Hydrogen in a spherical cavity with a screening cloud: Temple and Lehmann bounds

In atomic units, H = −½∇² − 1/r + 3 − 4r² acts in the 3D continuum region r < 0.5, with ψ = 0 at r = 0.5. The terms after the first two are the potential of a uniform cloud of charge −1 that fills the ball. Enclose E, the lowest level with ℓ = 0. Levels are counted within that sector.

Bounds, including intermediate ones, are rounded outwards (lower ones down, upper ones up). Gaps and percentages come from the printed numbers.

If E < ρ ≤ E₂, the second level, then (H − E)(H − ρ) ≥ 0. That gives Temple's E ≥ ⟨H⟩ − variance/(ρ − ⟨H⟩) whenever ⟨H⟩ < ρ. The terms 3 − 4r² are at least 2. Removing the wall at r = 0.5 lowers every level, to the Coulomb level n = 2, so E₂ ≥ −1²/(2·2²) + 2 = 1.875. A share 0.08 of the kinetic energy holds −1/r above its level n = 1, −0.5/0.08. The other 0.92 sees the empty cavity, whose second level exceeds 78.95, so E₂ ≥ 0.92·78.95 − 0.5/0.08 + 2 ≥ 68.38. The tangent 1/r ≤ (3/32)/r² + 8/3 turns the empty cavity's Bessel order 1/2 into 1/4. That function's second positive zero exceeds 5.906, so E₂ ≥ 5.906²/0.5 − 8/3 + 2 ≥ 69.09. Rounding down, take ρ = 69.

Put r = ½x and write the radial function as f(x). On 0 < x < 1,
  Hf = [−2x f″ − 4f′ − (2 − 3x + x³)f]/x.
The measure is x² dx, and f needs f(1) = 0. The first three basis functions are
  f₁ = 1 − x,  Hf₁ = 2/x + 5 − 3x − x² + x³
  f₂ = x − x²,  Hf₂ = −4/x + 10 + 5x − 3x² − x³ + x⁴
  f₃ = x² − x³,  Hf₃ = −12 + 22x + 5x² − 3x³ − x⁴ + x⁵
i, j | ⟨fᵢ, fⱼ⟩ | ⟨fᵢ, Hfⱼ⟩ | ⟨Hfᵢ, Hfⱼ⟩
1, 1 | 1/30 | 62/105 | 15431/1260
1, 2 | 1/60 | 87/280 | 21223/2520
2, 2 | 1/105 | 65/252 | 55381/3465
1, 3 | 1/105 | 241/1260 | 28717/3465
2, 3 | 1/168 | 247/1260 | 443837/27720
3, 3 | 1/252 | 587/3465 | 3458197/180180

Alone, f₁ has ⟨H⟩ = 124/7 ≈ 17.71 and variance 53.61. Subtracting 53.61/51.29 ≈ 1.05 gives E ≥ 16.66.
The 2×2 secular equation 84ε² − 8180ε + 118037 = 0 has roots 17.618 and 79.764 (rounded up), so E ≤ 17.618. Lehmann's vector, which maximizes the Temple bound, is near
  f = 4f₁ − f₂ = 4 − 5x + x²,
  Hf = 12/x + 10 − 17x − x² + 5x³ − x⁴,
with ⟨H⟩ = 9097/516 ≈ 17.6298 and variance 42.18. Subtracting 42.18/51.37 ≈ 0.8211 gives E ≥ 16.808.
The 3×3 secular equation ε³ − 295.030ε² + 20606.9ε − 275393 ≈ 0 has roots 17.480, 79.589 and 197.97 (rounded up), so E ≤ 17.480. Lehmann's vector is near
  f = 22f₁ + 11f₂ − 15f₃ = 22 − 11x − 26x² + 15x³,
  Hf = 400 − 341x − 130x² + 56x³ + 26x⁴ − 15x⁵,
with ⟨H⟩ ≈ 17.48100 and variance 0.1796. Subtracting 0.1796/51.52 ≈ 0.00349 gives E ≥ 17.47751.

More polynomials close the gap, which is given relative to Δ = E₂ − E ≈ 57.9:
functions | Ritz upper | Temple with Ritz's vector | Lehmann lower | gap/Δ | seconds
1 | 17.8 | 16.6 | 16.6 | 0.021 | 0.001
2 | 17.62 | 16.80 | 16.81 | 0.014 | 0.002
3 | 17.4793 | 17.4742 | 17.4776 | 2.9e-5 | 0.003
4 | 17.47897 | 17.47720 | 17.47812 | 1.5e-5 | 0.005
6 | 17.47889560 | 17.47889526 | 17.47889545 | 2.6e-9 | 0.007

The lower bound that each floor gives, with three functions (the last is min Hψ/ψ for a polynomial with one node):
floor | ρ | Lehmann
free atom | 1.875 | no bound
shared kinetic energy | 68.38 | 17.47757
inverse-square tangent | 69.09 | 17.47763
local energy | 75.3 | 17.47810
At ρ = 69, raising the lower bound from 17.4776 to 17.47889545 closes 76% of the 3-function gap.

The sector's lowest level of H + gr² is concave in g, with slope ⟨r²⟩. Local-energy bounds put it above 18.1494 at g = 10, above 16.8012 at g = −10 and below 17.4789 at g = 0. The two chords give 0.06705 ≤ ⟨r²⟩ ≤ 0.06777.